Ground state of 11 particles with the inverse-cube repulsion 1/r³ on a prolate spheroid

11 identical classical particles lie on the spheroid ρ² + (z/2)² = 1 (ρ is the distance from the z axis). Each of the 55 pairs adds v = 1/r³, with r the straight-line distance. Enclose the lowest energy E₀ over all configurations.

Bounds, including the cost of any other n, are rounded outwards (lower ones down, upper ones up). Gaps come from the printed bounds.

The tangent in r² at r = 2.97 gives v ≥ 0.095426 − 0.006491r² (rounded outwards). All points lie in a ball of squared radius 4, so Σ_pairs r² ≤ 484, and E₀ ≥ 2.10. A regular 11-gon at ρ = 1 has the distances 0.563, 1.081, 1.511, 1.819, 1.98. Unrounded, they give v = 5.59, 0.791, 0.290, 0.166, 0.129, so E₀ ≤ 76.7.

The best of 600 numerical descents (point group D3h), with its particles grouped by place on the meridian, and with distances and energies from the unrounded positions:
particles | ρ | z | azimuths φ (°) | nearest r | Σv within
1 | 0 | 2 | – | 1.288 | 0
3 | 0.855 | 1.037 | 0 120 240 | 1.288 | 0.92368
3 | 1 | 0 | 60 180 300 | 1.397 | 0.57735
3 | 0.855 | −1.037 | 0 120 240 | 1.288 | 0.92368
1 | 0 | −2 | – | 1.288 | 0
Pairs between rows add 1.40521 (1 with 2), 0.26833 (1 with 3), 0.09550 (1 with 4), 0.01563 (1 with 5), 2.51282 (2 with 3), 0.69843 (2 with 4), 0.09550 (2 with 5), 2.51282 (3 with 4), 0.26833 (3 with 5), 1.40521 (4 with 5). The total, verified and rounded up, gives E₀ ≤ 11.7025.

Let K(x, x′) = Σ_m K_m(s, s′) cos m(φ − φ′), s being the place on the meridian. If each K_m is a positive semidefinite form in a few functions of s, then Σ_ij K, with i = j included, is a sum of squares. Subtracting it and sharing the one-body terms among the pairs gives E₀ ≥ 55 min [v − 2K(x, x′) + W(x) + W(x′)] with W = −K(x, x)/10. With functions adapted to the trial configuration above, a semidefinite program picks K at sampled positions, and the minimum is then bounded rigorously on small cells that cover all positions. Its dual, the relaxed optimum, is a pair distribution that no configuration need have. The table gives its (uncertified) particle count and mean z in zones cut midway between the rows above. Gaps are relative to 11a|v′(a)| = 15.4, with a = 1.29 the median nearest distance.
functions for m = 0, 1, … | relaxed optimum | lower bound | gap | seconds
4 2 | 2.29 at 1.98, 2.03 at 0.65, 2.52 at −0.04, 1.87 at −0.65, 2.29 at −1.99 | 7.54 | 27% | 6.4
6 3 1 | 1.27 at 1.93, 3 at 0.85, 2.3 at 0.03, 3.11 at −0.82, 1.32 at −1.92 | 10.39 | 8.5% | 6.8
8 5 4 2 | 0.96 at 1.98, 3.26 at 0.99, 2.56 at ≈0, 3.25 at −0.99, 0.97 at −1.98 | 11.6132 | 0.58% | 9.6
10 8 6 5 3 2 | 0.97 at 1.98, 3.08 at 1.01, 2.91 at ≈0, 3.07 at −1.01, 0.97 at −1.98 | 11.6799 | 0.15% | 9.8
13 11 10 9 7 5 4 2 | 1 at 2, 3 at 1.04, 3 at ≈0, 3 at −1.04, 1 at −2 | 11.6940 | 0.055% | 19

Most of the best kernel's gap of 0.0085 is lost in passing from sampled positions to whole cells.

The number n of particles with |z| < 2 cos(3π/16) ≈ 1.663 is 9 in the trial and 9 in the best kernel's relaxed optimum. Once n is fixed, pairs with two, one or no particles there can have separate minima. For n = 9 a new kernel gives 36 × 0.2129552 + 18 × 0.2121842 + 1 × 0.206025 ≥ 11.6917. One more kernel is made for n = 0 to 8 together and one for n = 10 to 11 together (60 s in all), and each n takes the best bound from any kernel, the earlier ones included:
n | E, at least
0 to 6 | 11.9952
7 | 11.8929
8 | 11.7837
9 | 11.6940
10 | 11.7799
11 | 11.8529
Every ground state thus has n = 9, and any other n costs at least 0.077 more. In all, 11.6940 ≤ E₀ ≤ 11.7025, a gap of 0.055% against the tangent's 62%.